Ising network of six spins with a mode that reaches three spins

With Pauli matrices X, Y, Z, and no cut-off on the quanta, whose energy is the unit,
H = h + a†a + gV(a + a†), g = 0.5,
h = 0.5(X₁ + X₂ + X₃ + X₄ + X₅ + X₆) + Z₁Z₂ + Z₁Z₄ + Z₁Z₆ + Z₂Z₃ + Z₂Z₅ + Z₃Z₄ + Z₃Z₆ + Z₄Z₅ + Z₅Z₆,
V = Z₁ + Z₂ + Z₄.
Enclose the lowest energy E.

Bounds are rounded outwards (lower ones down, upper ones up). Gaps come from the printed numbers.

h has the lowest level −9.2512. With |A|² = A†A, dropping |a + gV|² leaves h − 0.25V² ≥ −9.5221, where
V² = 3 + 2(Z₁Z₂ + Z₁Z₄ + Z₂Z₄).
The bound ignores the commutators
C = [h, V] = −i(Y₁ + Y₂ + Y₄),
D = [V, C] = −2(X₁ + X₂ + X₄),
C†C = 3 + 2(Y₁Y₂ + Y₁Y₄ + Y₂Y₄).

Eigenstates have ⟨[H, Va]⟩ = ⟨(C − V)a − gV²⟩ = 0. Adding cg times this and its adjoint turns the square into |a + g(1 − c)V − gcC|², and leaves h − g²[(1 + c²)V² − c(1 − c)D + c²C†C]. Its lowest level, a lower bound on E for any c, is at least −9.5146 at c = 0.03, −9.5110 at 0.05, −9.5071 at 0.1, −9.5102 at 0.15 and −9.5200 at 0.2 (near the best of eleven values tried, 30 ms in all). For c = 0.1 the operator is
h − 0.2525V² + 0.0225D − 0.0025C†C = −0.765 + 0.455(X₁ + X₂ + X₄) + 0.5(X₃ + X₅ + X₆) − 0.005(Y₁Y₂ + Y₁Y₄ + Y₂Y₄) + 0.495(Z₁Z₂ + Z₁Z₄) + Z₁Z₆ + Z₂Z₃ + Z₂Z₅ + Z₃Z₄ + Z₃Z₆ + Z₄Z₅ + Z₅Z₆ − 0.505Z₂Z₄.

The adiabatic bound works with the coordinate q = (a + a†)/2 instead. The zero-point energy of an oscillator of frequency κ gives a†a ≥ (1 − κ²)q² − (1 − κ)/2, and what is left can be minimized at each q. The lowest level of h + qV is concave in q, so it lies above its chords, and its slope is at most 3 in size. At q = 0, ±0.25, …, ±1.75 it is at least −9.252, −9.499, −9.748, −9.998, −10.251, −10.506, −10.765, −11.028. With κ = 0.5 the worst piece is −9.248 − q + 0.75q² − 0.25, at q ≈ 0.667, so E ≥ −9.832. A finer and wider grid gives −9.8308 at κ = 0.5, and a coherent state at q = 0.5 gives E ≤ −9.497.

Ritz gives −9.456 with 1 quantum, −9.4945 with 2 and −9.500478 with 4. From below, E ≥ x if every 64×64 pivot Fₙ = h + n − x − (n + 1)g²VFₙ₊₁⁻¹V is positive, where a completed square shows Fₙ ≥ n/2 for large n. With that and Ritz at 20 quanta, E is in [−9.5005330, −9.5005329] (0.1 s). Relative to the shift from h's level (≈ 0.249) the gaps are 8.7% (square), 2.6% (commutator) and 133% (adiabatic).

uncertified means | h | V² | D | C†C
lowest level at c = 0 | −9.24 | 1.12 | 1.17 | 3.02
at c = 0.1 | −9.24 | 1.10 | 1.07 | 3.02
Ritz state, with ⟨a†a⟩ ≈ 0.25 | −9.24 | 1.09 | 1.00 | 3.03

As g varies, with the lower bounds on the left:
g | square | commutator (c) | adiabatic (κ) | E | coherent state
0.125 | −9.268 | −9.267 (0.1) | −9.379 (0.88) | [−9.267, −9.266] | −9.266
0.25 | −9.318 | −9.315 (0.1) | −9.516 (0.75) | [−9.313, −9.312] | −9.311
0.375 | −9.402 | −9.394 (0.1) | −9.666 (0.65) | [−9.391, −9.390] | −9.388
0.5 | −9.523 | −9.508 (0.1) | −9.831 (0.5) | [−9.501, −9.500] | −9.497
0.75 | −9.929 | −9.870 (0.1) | −10.224 (0.35) | [−9.831, −9.830] | −9.814
1 | −12.372 | −12.345 (0.05) | −12.781 (0.05) | [−12.289, −12.288] | −12.282